Rydberg blockade on a 9-site patch of the kagome lattice, at detuning Δ = 2

9 atoms sit on a triangular grid of spacing 1 (dots are empty):
   .   .   1   .
 2   3   4   5   6
   .   7   .   8
 .   .   .   9   .
A radius of 1.9 blockades 18 pairs: 1–3, 1–4, 1–5, 1–6, 2–3, 2–7, 3–4, 3–7, 4–5, 4–7, 4–8, 5–6, 5–7, 5–8, 5–9, 6–8, 7–9, 8–9. No such pair may be doubly excited. In units of half the Rabi frequency, H = −Σ σˣᵢ − Δk on the allowed configurations, where k counts excited atoms and Δ = 2. Bound the lowest energy E₀.

Bounds, including those on Hψ/ψ, ⟨k⟩ and the cliques' levels, are rounded outwards (lower ones down, upper ones up). Widths come from the printed bounds.

Keeping the blockade only inside the cliques {1,4}, {2,3,7}, {5,6,8}, {9} enlarges the space, which can only lower the energy. Each clique is then a superatom whose drive grows as √size, with lowest level −(2 + √(4 + 4×3))/2 = −3, −(2 + √(4 + 4×2))/2 > −2.733 and −(2 + √(4 + 4×1))/2 > −2.415, so E₀ ≥ −2×3 − 2.733 − 2.415 = −11.148.

Off-diagonal elements are ≤ 0, so E₀ ≥ min Hψ/ψ for any ψ > 0 (Barta). The N(k) configurations with k excitations leave at most F(k) atoms free to be excited. Take ψ = 1.24ᵏ. Then Hψ/ψ (last column) is lowest for an excited set that leaves the most free:
k | N | such a set | its free atoms | F | −k/1.24 − 2k − 1.24F ≥
0 | 1 | {} | {1…9} | 9 | −11.16
1 | 9 | {2} | {1,4,5,6,8,9} | 6 | −10.25
2 | 18 | {2,9} | {1,4,6} | 3 | −9.34
3 | 8 | {2,4,6} | {9} | 1 | −9.66
4 | 1 | {2,4,6,9} | {} | 0 | −11.23
So this ψ gives E₀ ≥ −11.23. From above, ψ = 3.7ᵏ weights the rows by N×13.69ᵏ ≈ 1, 123, 3373, 20,526, 35,125. The unrounded weights give ⟨k⟩ ≥ 3.532, so E₀ ≤ −(2 + 2/3.7)⟨k⟩ ≤ −8.97.

Now let ψ be any function of k. Barta gives E₀ ≥ −10.04 if every ratio r(k) = ψ(k+1)/ψ(k) has F(k)r(k) ≤ 10.04 − 2k − k/r(k−1). Rounding each down:
  r(0) = 10.04/9 → 1.115
  r(1) = (10.04 − 2 − 1/1.115)/6 → 1.19
  r(2) = (10.04 − 4 − 2/1.19)/3 → 1.453
  r(3) = (10.04 − 6 − 3/1.453)/1 → 1.975
and finally 10.04 − 8 − 4/1.975 ≈ 0.015 ≥ 0. This is a tridiagonal eigenproblem with squared off-diagonals (k+1)F(k) = 9, 12, 9, 4. Rayleigh's upper bound replaces F(k) by its mean (k+1)N(k+1)/N(k), giving 9, 2²×18/9 ≈ 8.00, 3²×8/18 ≈ 4.00, 4²×1/8 ≈ 2.00.

Or each excited atom brings its own factor:
atoms | neighbours | factor | true occupation ≈
2 | 2: {3,7} | 1.84 | 0.84
6 | 6: {1,5,8} | 1.84 | 0.84
9 | 9: {5,7,8} | 1.84 | 0.85
1 | 1: {3,4,5,6} | 0.72 | 0.004
3 | 3: {1,2,4,7} | 0.32 | 0.003
8 | 8: {4,5,6,9} | 0.72 | 0.0004
4 | 4: {1,3,5,7,8} | 1.84 | 0.83
7 | 7: {2,3,4,5,9} | 0.72 | 0.0002
5 | 5: {1,4,6,7,8,9} | 0.32 | 0.0002
Of the 37 configurations, none is worse than the first of these three:
  {3,5} excited, none free: −4 − 2/0.32 ≥ −10.250
  {3,6,9} excited, none free: −6 − 1/0.32 − 2/1.84 ≥ −10.212
  {2,4,6,9} excited, none free: −8 − 4/1.84 ≥ −10.174
So E₀ ≥ −10.250, against −11.23 with one factor.

Barta's and Rayleigh's bounds, each optimized separately, with parameters counted after symmetry and widths relative to the 1.67635 that driving provably gains below −8:
  ψ(k), from the two tridiagonal eigenvalues (4 parameters): [−10.0342, −9.0274], 60%
  a factor per excited atom (9 parameters): [−10.1720, −9.6750], 30%
  × a function of k (12 parameters): [−9.7572, −9.6755], 4.9%
  × a factor per free atom (20 parameters, 0.1 s): [−9.6811, −9.6763], 0.29%
  × pair factors at distance 2 in the blockade graph (31 parameters, 0.1 s): [−9.67673, −9.67635], 0.023%
  eigenvector (all 37 configurations): [−9.67636, −9.67635]

Eigenvectors also give E₀ ≥ −8.8449 at Δ = 1.75 and −10.5339 at 2.25. By concavity in Δ, the ground state's ⟨k⟩ lies between 4(9.67635 − 8.8449) = 3.3258 and 4(10.5339 − 9.67635) = 3.4302. So a measurement finds the one maximum independent set with probability ≥ ⟨k⟩ − 3 ≥ 0.3258 (numerically 0.52).